Choosing N-representability conditions beyond P, Q and G: 8 electrons in 6 orbitals of the anion NC(O)=C[O-]

The anion C₂H₄NO₂⁻ (SMILES NC(O)=C[O-], with its heavy atoms numbered from the left). Its heavy atoms lie in the xy plane. Bond lengths in Å: N–C2 1.43; C2–C4 1.35. We keep 8 electrons in 6 localized RHF/6-31G orbitals, and freeze the other 32. Filled in the mean field: 1 = σ(N–C2), 2 = pz(O5), 3 = p(O5), 4 = πz(C2–C4). Empty: 5 = πz*(C2–C4), 6 = σ*(N–C2).

H = Σ h_pq E_pq + ½ Σ (pq|rs)(E_pq E_rs − δ_qr E_ps), where E_pq = a_p†a_q + b_p†b_q, and a and b annihilate up and down electrons. Our bounds are for this finite model, defined by these rounded integrals, with h_pq = h_qp, (pq|rs) = (qp|rs) = (rs|pq) and all others zero. Repulsion integrals under 2 were replaced by their mean field. All energies are in millihartree.
h11 = −2927, h22 = −2986, h33 = −2991, h44 = −2479, h55 = −2284, h66 = −1938, h13 = 19, h16 = 201, h24 = −67, h25 = −189, h36 = 30
(11|11) = 752, (11|22) = 186, (11|33) = 176, (11|44) = 396, (11|55) = 339, (11|66) = 687, (22|22) = 663, (22|33) = 620, (22|44) = 276, (22|55) = 376, (22|66) = 199, (33|33) = 709, (33|44) = 260, (33|55) = 352, (33|66) = 190, (44|44) = 472, (44|55) = 441, (44|66) = 418, (55|55) = 480, (55|66) = 363, (66|66) = 683
(14|14) = 22, (15|15) = 14, (16|16) = 170, (23|23) = 32, (24|24) = 13, (25|25) = 74, (35|35) = 5, (36|36) = 2, (45|45) = 120, (46|46) = 21, (56|56) = 18
(11|13) = 5, (11|16) = 43, (11|24) = −29, (11|25) = −49, (11|36) = 14, (11|45) = 106, (22|13) = −3, (22|16) = −26, (22|24) = 9, (22|25) = 129, (22|36) = −18, (22|45) = −64, (33|13) = −3, (33|16) = −24, (33|24) = 7, (33|25) = 123, (33|36) = −23, (33|45) = −57, (44|13) = −4, (44|16) = −81, (44|24) = −4, (44|25) = −58, (44|36) = 5, (44|45) = 39, (55|13) = −4, (55|16) = −69, (55|24) = 15, (55|25) = −33, (55|45) = −30, (66|13) = 3, (66|16) = 10, (66|24) = −29, (66|25) = −52, (66|36) = 13, (66|45) = 114
(12|14) = −5, (12|15) = −4, (12|46) = 5, (12|56) = 4, (13|16) = 5, (14|15) = 16, (14|26) = 5, (14|34) = −2, (14|46) = −19, (14|56) = −18, (15|26) = 4, (15|46) = −16, (15|56) = −15, (16|24) = 8, (16|25) = 13, (16|36) = 2, (16|45) = −36, (23|35) = 11, (24|25) = −8, (24|45) = −37, (25|36) = −8, (25|45) = −6, (26|46) = −5, (26|56) = −5, (34|46) = 2, (34|56) = 2, (36|45) = 5, (46|56) = 18

How cheaply can we bound the energy E of the lowest singlet to within 0.05? The variational 2-RDM (two-electron reduced density matrix) lower bound, or bootstrap, is a semidefinite program. Its unknowns are the one- and two-body moments (expectation values), and it minimizes ⟨H⟩ under conditions that the true state meets. The moments that it finds, the minimizer, need not be those of any state. They can be taken real, and averaged over spin rotations and the changes of orbitals' signs that leave H unchanged. We start with the sum rules ⟨N⟩ = 8, ⟨E_pq N⟩ = 8⟨E_pq⟩ and ⟨S²⟩ = 0, and with ⟨O†O⟩ ≥ 0 for every O that removes two electrons (the P condition), adds two (Q) or moves one (G). At each step we try further conditions, going on to larger ones, up to a limit, if none gains much. We shortlist them by their results, and from that list keep the cheapest that meets the target, or else the cheapest that gains at least three quarters as much as the best.

For orbital 1, say, α1 = a1†a1, β1 = b1†b1, α1′ = 1 − α1, n1 = E11, m1 = 2 − n1, S1 is its spin, and z1 and d1 project on zero and double occupation. A configuration lists the number of electrons in each orbital. The upper bound comes from a trial state, here the lowest singlet eigenvector, at −12687.500. Its main configurations, with their weights rounded down, are 222200 96.4%, 222020 2.0%, 022202 0.61%, 202220 0.38%, 122111 0.15%, 212120 0.14%. Numbers are computed in floating point unless they are called proved. Proved bounds are rounded outwards. Unproved energies and gains can be off by 1 in their last digit, as we round them so that they add up. Working uses the printed numbers, an expectation value given without working uses the unrounded moments, and a 0 may be a small number rounded.

Step 1. P, Q and G give −12688.992, which leaves a gap of 1.492. We show a few of the moments, rounded, in units of 10⁻⁵. We mostly pick ones that differ a lot from the trial state's, or that a test below depends on.
moment | meaning | trial state | minimizer
z1 | σ(N–C2) empty | 638 | 702
m1m4 | holes in σ(N–C2) times holes in πz(C2–C4) | 222 | 575
m1n6 | holes in σ(N–C2) times electrons in σ*(N–C2) | 2725 | 3028
m4n6 | holes in πz(C2–C4) times electrons in σ*(N–C2) | 281 | 643
n5n6 | electrons in πz*(C2–C4) times electrons in σ*(N–C2) | 278 | 682
E54² | a pair from πz(C2–C4) to πz*(C2–C4) | −28411 | −28907
E61² | a pair from σ(N–C2) to σ*(N–C2) | −15876 | −16658
Against the trial state, the minimizer changes the terms of H that move no electrons by +1.72. Among the others, it saves most on moving a pair from σ(N–C2) to σ*(N–C2) (−1.33), then a pair from πz(C2–C4) to πz*(C2–C4) (−0.60), then two electrons from σ(N–C2) and πz(C2–C4) to πz*(C2–C4) and σ*(N–C2) (−0.53).

Erdahl's T1 condition is ⟨O†O + OO†⟩ ≥ 0 for any sum O of products of three annihilators. The three-body terms cancel. T2 is like T1, but for products of a creator followed by two annihilators. The negative eigenvalues of the whole T1 matrix, over spin orbitals, add up to −1360 in those units, with most weight on products of the orbitals 456 (20%), 156 (18%), 146 (17%) and 116 (10%). Those of T2 add up to −9625, led by 5†16 (7%), 1†45 (6%), 4†16 (5%) and 6†16 (5%).

To find the numbered tests, we scan thousands of simple inequalities at the minimizer, and pick a few that it breaks, favouring short ones with a large estimated gain.

(1) This tests the amplitude for moving two electrons from σ(N–C2) and πz*(C2–C4) to πz(C2–C4) and σ*(N–C2) with the T2 operators u = a5†a1a6, v = b4†a1b1 and w = b6†a1b5, writing (u,v) for ⟨u†v + vu†⟩.
(u,u) = ⟨α1α5′α6 + α1′α5α6′⟩ = ⟨α6 + α1′α5 − α1′α6 − α5α6⟩ = 805 + 135 − 770 − 149 = 21
(v,v) = ⟨α1β1β4′ + α1′β1′β4⟩ = ⟨β4′ + α1′β1′ − α1′β4′ − β1′β4′⟩ = 2351 + 702 − 163 − 124 = 2766
(w,w) = ⟨α1β5β6′ + α1′β5′β6⟩ = ⟨β5 − α1′β5 + α1′β6 − β5β6⟩ = 2854 − 145 + 744 − 149 = 3304
(u,v) = ⟨a6†b4†b1a5⟩ = 475
(u,w) = ⟨a6†b6†b5a5⟩ = 301
(v,w) = ⟨b1†b6†b5b4⟩ = 2
For O = 11u − 2v − w, (O,O) = 121(21) + 4(2766) + 3304 − 44(475) − 22(301) + 4(2) = −10605, which is impossible. The trial state gives 3068.

(2) X = n6 − m1, the electrons in σ(N–C2) and σ*(N–C2) less 2, takes integer values, so X² ≥ X.
⟨X⟩ = ⟨n6 − m1⟩ = 1610 − 1541 = 69
⟨X²⟩ = ⟨m1 + n6 + 2 z1 + 2 d6 − 2 m1n6⟩ = 1541 + 1610 + 2(702) + 2(758) − 2(3028) = 15
⟨½X(X − 1)⟩ = ½(15) − ½(69) = −27, which is impossible. The trial state gives 20.8.

Braces limit O to some orbitals. Three sets in braces give the orbitals for each of O's three factors. Doublet or quartet limits O to that spin. We can ask that a few orbitals have a positive reduced density matrix, with only the electron numbers and spins that the other orbitals can complete. Its higher moments are new unknowns, shared with any other condition on those orbitals.
A condition's cost is its number of Lagrange multipliers: one for an equation or inequality, and r(r + 1)/2 for each spin block with r rows, which makes 2034 for P, Q and G. Its least eigenvalue is that of its matrix at the current minimizer, in the moments' units, with a row for each distinct product of operators. Its gain is the rise in the bound when we add it and solve again. A density matrix has a row for each allowed state. Higher moments are chosen to make the least eigenvalue as large as possible, even where kept conditions share them.
To search for good orbitals for a type of condition, we estimate the gains of many choices, solve with up to three of the most promising, and list the best. Other candidates may just take the orbitals of a numbered test. In all we solve with 13 conditions, and list 7.
condition | cost | least eigenvalue | gain
(1) with any coefficients | 6 | −86 | 0.583
density matrix of {1,6} | 15 | −3.3 | 0.042
(2) for every choice of orbitals | 15 | – | 0.042
T1 on {1,4,6} | 37 | −23 | 0.086
quartet T2 on {1,4}†{1,5,6}{4,5,6} | 78 | −90 | 0.528
T2 on {4,5,6}†{1}{1,5,6} | 141 | −139 | 0.667
quartet T2 on {1,4,5,6} | 300 | −134 | 1.011
We keep quartet T2 on {1,4,5,6}, and the gap falls to 0.481.

Step 2.
moment | meaning | trial state | minimizer
m1m2 | holes in σ(N–C2) times holes in pz(O5) | 37 | 217
m1n6 | holes in σ(N–C2) times electrons in σ*(N–C2) | 2725 | 2851
m2n5 | holes in pz(O5) times electrons in πz*(C2–C4) | 1921 | 2001
m2n6 | holes in pz(O5) times electrons in σ*(N–C2) | 54 | 223
E51E62 | electrons from σ(N–C2) to πz*(C2–C4) and from pz(O5) to σ*(N–C2) | −342 | −2754

The negative eigenvalues of T1 add up to −607, led by 156 (23%), 256 (14%), 166 (10%) and 116 (10%). Those of T2 add up to −5137, led by 5†16 (5%), 1†25 (5%), 4†16 (4%) and 6†56 (4%).

(3) X = α2′ + α6 + β6 − α1′ − β1′ takes integer values, so X(X − 1) ≥ 0.
⟨½X(X − 1)⟩ = ⟨α1′ + β1′ + α1′β1′ − α1′α2′ − β1′α2′ − α1′α6 − β1′α6 − α1′β6 − β1′β6 + α2′α6 + α2′β6 + α6β6⟩ = 741 + 741 + 645 − 46 − 63 − 724 − 702 − 702 − 724 + 57 + 55 + 692 = −30, which is impossible. The trial state gives 29.1. Mixing in 30/59.1 ≈ 51% of the trial state would repair it, so alone it can close at most that much of the gap.

(4) X = m2 + m4 − n5, or 4 less the electrons in pz(O5), πz(C2–C4) and πz*(C2–C4), takes integer values, so X² ≥ X.
⟨X⟩ = ⟨m2 + m4 − n5⟩ = 1032 + 4615 − 5593 = 54
⟨X²⟩ = ⟨m2 + m4 + n5 + 2 z2 + 2 z4 + 2 d5 + 2 m2m4 − 2 m2n5 − 2 m4n5⟩ = 1032 + 4615 + 5593 + 2(399) + 2(2104) + 2(2638) + 2(155) − 2(2001) − 2(8907) = 16
⟨½X(X − 1)⟩ = ½(16) − ½(54) = −19, which is impossible. The trial state gives 22.7. So alone it can close at most 19/41.7 ≈ 46% of the gap.

T2′ extends T2 by letting each of its two squares add its own single annihilators, on any of the same orbitals, to O.
We solve with 14 conditions, and list 8.
condition | cost | least eigenvalue | gain
(3) alone | 1 | – | 0.012
(4) alone | 1 | – | 0.007
T2 on {2,4,5}†{1,6}{1,6} | 84 | −55 | 0.076
density matrix of {1,2,6} | 91 | −2.9 | 0.053
density matrix of {2,4,5} | 91 | −2.2 | 0.033
T2 on {4,5,6}†{1}{1,5,6} | 141 | −11 | 0.020
T1 on {1,2,4,6} | 220 | −24 | 0.059
T2′ on {1,2,4}†{5,6}{5,6} | 259 | −26 | 0.138
The last addition has cut the gain of T2 on {4,5,6}†{1}{1,5,6} from 0.667 to 0.020. We keep T2′ on {1,2,4}†{5,6}{5,6}, and the gap falls to 0.343.

Step 3.
moment | meaning | trial state | minimizer
m3 | holes in p(O5) | 19 | 46
m1n6 | holes in σ(N–C2) times electrons in σ*(N–C2) | 2725 | 2798
n5n6 | electrons in πz*(C2–C4) times electrons in σ*(N–C2) | 278 | 377
E51E62 | electrons from σ(N–C2) to πz*(C2–C4) and from pz(O5) to σ*(N–C2) | −342 | −943
E61E54 | electrons from σ(N–C2) to σ*(N–C2) and from πz(C2–C4) to πz*(C2–C4) | 5214 | 5531

The negative eigenvalues of T1 add up to −311, led by 156 (20%), 456 (17%), 116 (13%) and 166 (11%). Those of T2 add up to −2938, led by 4†16 (5%), 5†16 (5%), 5†56 (5%) and 4†45 (5%).

(5) This tests the amplitude for moving a pair from πz*(C2–C4) to σ*(N–C2) with the T2 operators u = b5†a1a6, v = b1†a1a4, w = b2†a1a3 and x = b6†a1a5.
(u,u) = ⟨α1β5′α6 + α1′β5α6′⟩ = ⟨α6 + α1′β5 − α1′α6 − β5α6⟩ = 16
(v,v) = ⟨α1β1′α4 + α1′β1α4′⟩ = ⟨β1′ − α1′β1′ + α1′α4′ − β1′α4′⟩ = 31
(w,w) = ⟨α1β2′α3 + α1′β2α3′⟩ = ⟨β2′ − α1′β2′ + α1′α3′ − β2′α3′⟩ = 477
(x,x) = ⟨α1α5β6′ + α1′α5′β6⟩ = ⟨α5 − α1′α5 + α1′β6 − α5β6⟩ = 3293
(u,v) = ⟨−a6†b1†b5a4⟩ = −13
(u,w) = ⟨−a6†b2†b5a3⟩ = 59
(u,x) = ⟨−a6†b6†b5a5⟩ = −208
(v,w) = ⟨−a4†b2†b1a3⟩ = 6
(v,x) = ⟨−a4†b6†b1a5⟩ = 123
(w,x) = ⟨−a3†b6†b2a5⟩ = −5
For O = 18u + 3v − 2w + x, (O,O) = 324(16) + 9(31) + 4(477) + 3293 + 108(−13) − 72(59) + 36(−208) − 12(6) + 6(123) − 4(−5) = −1790, which is impossible. The trial state gives 1208. So alone it can close at most 1790/2998 ≈ 60% of the gap.

We solve with 18 conditions, and list 10.
condition | cost | least eigenvalue | gain
(5) alone | 1 | – | 0.011
(5) with any coefficients | 10 | −5.4 | 0.011
T2 on {2,4,5}†{1,6}{1,6} | 84 | −16 | 0.014
T1 on {1,3,4,6} | 220 | −11 | 0.014
density matrices of {1,4,6}, {1,5,6} and {2,4,5} | 273 | −2.2 | 0.035
T2′ on {2,4,6}†{1}{1,4,6} | 297 | −14 | 0.013
quartet T2 on {1,2,4,6}†{1,5,6}{4,5,6} | 300 | −18 | 0.038
density matrix of {1,4,5,6} | 507 | −1.5 | 0.188
quartet T2 on {1,4,5,6}†{1,4,5,6}{2,4,5,6} | 820 | −24 | 0.138
T1 on {1,2,4,5,6} | 875 | −27 | 0.108
We keep the density matrix of {1,4,5,6}, and the gap falls to 0.155.

Step 4. The unit is now 10⁻⁶.
moment | meaning | trial state | minimizer
d6 | σ*(N–C2) doubly occupied | 6507 | 6591
m3 | holes in p(O5) | 186 | 297
S3·S6 | spin correlation of p(O5) and σ*(N–C2) | −124 | −200
E61² | a pair from σ(N–C2) to σ*(N–C2) | −158756 | −159183
E61E54 | electrons from σ(N–C2) to σ*(N–C2) and from πz(C2–C4) to πz*(C2–C4) | 52136 | 53622
Against the trial state, the minimizer changes the terms of H that move no electrons by +0.287. Among the others, it saves most on moving two electrons from σ(N–C2) and πz(C2–C4) to πz*(C2–C4) and σ*(N–C2) (−0.077), then a pair from σ(N–C2) to σ*(N–C2) (−0.073), then two electrons from p(O5) and πz(C2–C4) to πz*(C2–C4) and σ*(N–C2) (−0.065).

The negative eigenvalues of T1 add up to −805, led by 255 (15%), 156 (15%), 456 (13%) and 146 (10%). Those of T2 add up to −8343, led by 4†45 (6%), 6†56 (5%), 4†25 (5%) and 5†16 (5%).

(6) This tests the amplitude for moving an electron from πz(C2–C4) to πz*(C2–C4) with the T2 operators u = b6†a5a6, v = b3†a3a5, w = b1†a1a5 and x = b6†a4a6.
(u,u) = ⟨α5α6β6′ + α5′α6′β6⟩ = ⟨β6 + α5α6 − α5β6 − α6β6⟩ = 188
(v,v) = ⟨α3β3′α5 + α3′β3α5′⟩ = ⟨α3′ − α3′β3′ − α3′α5 + β3′α5⟩ = 129
(w,w) = ⟨α1β1′α5 + α1′β1α5′⟩ = ⟨α1′ − α1′β1′ − α1′α5 + β1′α5⟩ = 1128
(x,x) = ⟨α4α6β6′ + α4′α6′β6⟩ = ⟨α6 − α4′α6 + α4′β6 − α6β6⟩ = 1200
(u,v) = ⟨a3†b6†b3a6⟩ = 133
(u,w) = ⟨a1†b6†b1a6⟩ = 300
(u,x) = ⟨a5†a4α6 − a5†a4β6⟩ = 114
(v,w) = ⟨−a1†b3†b1a3⟩ = −6
(v,x) = 0
(w,x) = 0
For O = 11u − 10v − 3w − x, (O,O) = 121(188) + 100(129) + 9(1128) + 1200 − 220(133) − 66(300) − 22(114) + 60(−6) + 20(0) + 6(0) = −4928, which is impossible. The trial state gives 1322. So alone it can close at most 4928/6250 ≈ 79% of the gap.

The stability condition is ⟨[O†, [H, O]]⟩ ≥ 0 for every combination O of the E_pq, which keeps N and S and so can't lower the energy.
We solve with 21 conditions, and list 11.
condition | cost | least eigenvalue | gain
(6) alone | 1 | – | 0.009
(6) with any coefficients | 10 | −22 | 0.009
quartet T2 on {1,2,4,5} | 300 | −59 | 0.021
T2′ on {1,2,4,5}†{5}{1,2,4} | 606 | −24 | 0.013
stability condition | 666 | – | 0.000
T2 on {1,2,4}†{4,5}{1,2,5} | 681 | −19 | 0.009
quartet T2 on {1,2,4,5}†{1,4,5,6}{2,4,5,6} | 820 | −88 | 0.030
T1 on {1,2,4,5,6} | 875 | −126 | 0.017
density matrices of {1,2,4,5} and {2,4,5,6} | 1014 | −7.5 | 0.077
quartet T2 on {1,2,4,5,6} | 1275 | −119 | 0.046
T2′ on {1,2,3,4,5,6}†{5,6}{4,5,6} | 2001 | −152 | 0.062
We keep the density matrices of {1,2,4,5} and {2,4,5,6}, and the gap falls to 0.078.

Step 5. The unit is now 10⁻⁵.
moment | meaning | trial state | minimizer
m3 | holes in p(O5) | 19 | 23
n6 | electrons in σ*(N–C2) | 1499 | 1511
m3n6 | holes in p(O5) times electrons in σ*(N–C2) | 18 | 25
E52² | a pair from pz(O5) to πz*(C2–C4) | −12306 | −12364
E61² | a pair from σ(N–C2) to σ*(N–C2) | −15876 | −15913

The negative eigenvalues of T1 add up to −34, led by 156 (41%), 166 (18%), 255 (15%) and 366 (5%). Those of T2 add up to −470, led by 5†16 (5%), 5†56 (5%), 4†16 (5%) and 1†16 (4%).

We solve with 8 conditions, and list 3.
condition | cost | least eigenvalue | gain
T2 on {2,4,5}†{1,6}{2,4,5} | 837 | −3.1 | 0.007
T1 on {1,2,4,5,6} | 875 | −4.7 | 0.001
T2′ on {1,2,3,4}†{5,6}{2,4,5,6} | 2040 | −6.1 | 0.035
We keep T2′ on {1,2,3,4}†{5,6}{2,4,5,6}, and the gap falls to 0.043.

These five additions cost 4120, and meet the target. Leaving out each addition in turn would lose 0.000, 0.000, 0.091, 0.053 and 0.035. So quartet T2 on {1,4,5,6}, the costliest that the target can spare, could now be dropped, which would save 300 and leave a gap of 0.043. For comparison, P, Q and G would leave 0.220 with all of T1 at a cost of 2695, or 0.006 with all of T2′ at a cost of 30201.

For the conditions that we kept, the Lagrange multipliers write H as a constant plus terms with nonnegative expectation values (a sum-of-squares certificate, too long to print). Rounding them and the trial state, checking in exact arithmetic and rounding the result outwards proves −12687.544 ≤ E ≤ −12687.500.
Evaluating the certificate in the trial state shows where the remaining gap is, rounded so as to add up: 0.001 in P, 0.005 in Q, 0.021 in G, 0.006 in the density matrix of {1,4,5,6}, 0.004 in the density matrices of {1,2,4,5} and {2,4,5,6} and 0.006 in T2′ on {1,2,3,4}†{5,6}{2,4,5,6}. The other conditions have under 0.001 each.